Boundary terms in a cluster bound for the t–J model on the breathing kagome lattice at n = 1/2

Spin-½ electrons move on an infinite two-dimensional lattice with sites A, B and C in each cell, and the operators c are projected so that no site is doubly occupied. Each cell's bonds, with the far end's cell offset in brackets, are of two types:
  α (up triangles): A–B, A–C, B–C, with t = −1, J = 1
  β (down triangles): B–A(1,0), C–A(0,1), B–C(1,−1), with t = −0.8, J = 0.64
Each site has four bonds.

  H = Σ_bonds [−t T_ij + J(S_i·S_j − (1/4) n_i n_j)],

with T_ij = Σ_σ (c†_iσ c_jσ + h.c.), n_i = n_i↑ + n_i↓ and S_i the spin at i. There are n = 1/2 electrons per site, or 3/2 per cell, and e is the ground-state energy per site.

Take the cluster A00 B00 C00 A01 B01 C01, with sites numbered 1 to 6 in that order. Sites are named by position, so B10 is site B of cell (1,0). Which equalities between the means of equivalent operators raise its lower bound on e most, starting from equal weights?

Bounds are rounded outwards (lower ones down, upper ones up). Gaps and percentages come from the printed numbers.

Averaging a ground state over the lattice's symmetries keeps its energy and gives equivalent terms equal means. All sites are equivalent. So if a cluster operator h has the same total coefficient, for each type of term, as one cell of H − μ Σ n_i, then 3e − 1.5μ = ⟨h⟩, which is at least the lowest level λ of h over all sectors of particle number and Sᶻ. Each bound has its own best μ, and a cluster's means refer to a mixture of the lowest states of h with the right density. The cluster has the bonds α 12 13 23 45 46 56, β 34. Equal weights give
  h = 0.5(T_12 + T_13 + T_23 + T_45 + T_46 + T_56) + 2.4 T_34 + 0.5(S_1·S_2 + S_1·S_3 + S_2·S_3 + S_4·S_5 + S_4·S_6 + S_5·S_6) − 0.125(n_1 n_2 + n_1 n_3 + n_2 n_3 + n_4 n_5 + n_4 n_6 + n_5 n_6) + 1.92 S_3·S_4 − 0.48 n_3 n_4 − μ[0.5(n_1 + n_2 + n_3 + n_4 + n_5 + n_6)],
and e ≥ −1.2725 at μ ≈ −0.26. The largest sector has 90 states. Some of the means that should agree are (uncertified)
  T_12 −0.995, T_13 −0.033, T_23 −0.033;
  S_1·S_2 0.001, S_1·S_3 −0.130, S_2·S_3 −0.130;
  n_1 n_2 0.005, n_1 n_3 0.247, n_2 n_3 0.247.

Upper bounds come from trial states. Uncorrelated sites, filled at random, have energy −0.1025. A Fermi sea with one fixed spin direction on each site (a net spin of 0.25 per site) gives e ≤ −0.7798. Separate strips holding 8/9 of the bonds, in matrix-product states of bond dimension 120, give e ≤ −0.7946. A gap is the distance from a lower bound to −0.7946, relative to the energy −0.1025 + 0.7946 = 0.6921 gained over the uncorrelated sites.

If operators F and G are equivalent in the lattice, a multiple of F − G may be added to h, and the best one forces ⟨F⟩ = ⟨G⟩. Below, operators are averaged over the permutations generated by (1 6)(2 5)(3 4). We write S_ij = ½ c†_i σ c_j + h.c. (σ being the Pauli matrices). For the five types of operator whose means disagree most, among simple ones on up to three orbitals, imposing just the most violated relation gives
  T_23 − T_12, with mean 0.962: e ≥ −1.1880;
  n_1 T_23 − n_3 T_12, with mean 0.462: e ≥ −1.1875;
  S_3·S_12 − S_1·S_23, with mean 0.268: e ≥ −1.2099;
  n_1 n_3 − n_1 n_2, with mean 0.242: e ≥ −1.2044;
  S_1·S_2 − S_1·S_3, with mean 0.131: e ≥ −1.2322.
Each step below makes such trials and keeps the best, reoptimizing all coefficients. An arrow is a translation, and ~ another symmetry.
step | F | G | their sites | ⟨F⟩, ⟨G⟩ before | both after | lower bound | its rise as a share of the starting gap
1 | n_1 T_23 | n_3 T_12 | A00 B00 C00 ~ C00 A00 B00 | −0.033, −0.495 | −0.260 | −1.1875 | 18%
2 | n_2 T_13 | n_3 T_12 | B00 A00 C00 ~ C00 A00 B00 | −0.002, −0.260 | −0.149 | −1.1675 | 4.2%
3 | n_2 n_3 | n_1 n_2 | B00 C00 ~ A00 B00 | 0.230, 0.118 | 0.184 | −1.1607 | 1.4%
4 | T_23 | T_12 | B00 C00 ~ A00 B00 | −0.162, −0.334 | −0.289 | −1.1561 | 1.0%
5 | n_1 S_2·S_3 | n_3 S_1·S_2 | A00 B00 C00 ~ C00 A00 B00 | 0.003, −0.064 | −0.014 | −1.1546 | 0.3%
6 | n_3 | n_2 | C00 ~ B00 | 0.559, 0.415 | 0.525 | −1.1526 | 0.4%
7 | n_3 | n_1 | C00 ~ A00 | 0.525, 0.449 | 0.500 | −1.1469 | 1.2%
8 | T_13 | T_23 | A00 C00 ~ B00 C00 | −0.213, −0.323 | −0.282 | −1.1450 | 0.4%
9 | n_2 S_1·S_3 | n_3 S_1·S_2 | B00 A00 C00 ~ C00 A00 B00 | 0.014, −0.037 | −0.020 | −1.1432 | 0.4%
10 | S_1·S_2 | S_1·S_3 | A00 B00 ~ A00 C00 | −0.060, −0.074 | −0.065 | −1.1426 | 0.1%
11 | S_1·S_3 | S_2·S_3 | A00 C00 ~ B00 C00 | −0.065, −0.078 | −0.072 | −1.1418 | 0.2%
12 | S_1·S_23 | S_3·S_12 | A00 B00 C00 ~ C00 A00 B00 | 0.035, 0.029 | 0.032 | −1.1414 | 0.1%

At step 2 the largest mismatch, 0.433 between n_1 and n_2, would have gained 0.0099, against 0.0200 for the one kept. Steps 1, 2, 5, 9 and 12 bring in operators that h did not contain. Rounded to three decimals, the final certificate, at μ = −1.183, adds to h
  0.283(n_1 T_23 − n_3 T_12) + 0.05(n_2 T_13 − n_3 T_12) − 0.28(n_2 n_3 − n_1 n_2) + 0.302(T_23 − T_12) + 1.053(n_1 S_2·S_3 − n_3 S_1·S_2) + 0.435(n_3 − n_2) + 0.478(n_3 − n_1) + 0.146(T_13 − T_23) + 0.815(n_2 S_1·S_3 − n_3 S_1·S_2) + (S_1·S_2 − S_1·S_3) + 0.639(S_1·S_3 − S_2·S_3) + 0.34(S_1·S_23 − S_3·S_12).
With 0, 1, 2, … electrons the lowest levels are about 0.00, −1.634, −1.650, −1.650, −1.650, −1.34, 0.33. The proved minimum gives e ≥ [−1.6499 − 1.183 × 1.5]/3 ≥ −1.1415. A separate certificate, not shown, has less rounded coefficients, and its own minimum over all particle numbers gives −1.1414.

Optimizing the weights of H's terms imposes 8 relations and gives −1.1443. Whole families add to that:
family | more relations | lower bound | share of that gap closed
+ n_k S_i·S_j | 2 | −1.1420 | 0.7%
+ S_k·S_ij | 2 | −1.1441 | 0.1%
+ the families on up to three orbitals together | 6 | −1.1413 | 0.9%
The single families' largest mismatches at the optimized weights are n_1 S_2·S_3 −0.017 against n_3 S_1·S_2 −0.027; S_3·S_12 0.041 against S_2·S_13 0.033.
The family n_k T_ij, with two relations, gains next to nothing alone and has no row. The last row took 0.2 s from a warm start, and the twelve chosen relations reach 99.9% of its gain over their starting point.

The gap 0.3467 of the best bound splits among the terms of H by the difference of their uncertified means:
term | coefficient per site | mean in the bound | in the best trial state | part of the gap
T_ij on α bonds | 1 | −0.29988 | −0.36242 | −0.0625
S_i·S_j on α bonds | 1 | −0.07152 | −0.05447 | 0.0171
n_i n_j on α bonds | −0.25 | 0.22179 | 0.20397 | 0.0045
T_ij on β bonds | 0.8 | −0.83761 | −0.36126 | 0.3811
S_i·S_j on β bonds | 0.64 | −0.04967 | −0.00718 | 0.0272
n_i n_j on β bonds | −0.16 | 0.07829 | 0.20740 | −0.0207

Result: −1.1413 ≤ e ≤ −0.7946, a gap of 50%. The lower bound comes from adding the families on up to three orbitals together, by a separate certificate that is not shown. The best mean-field energy found, −0.7798, is too high by 0.0148 to 0.3615.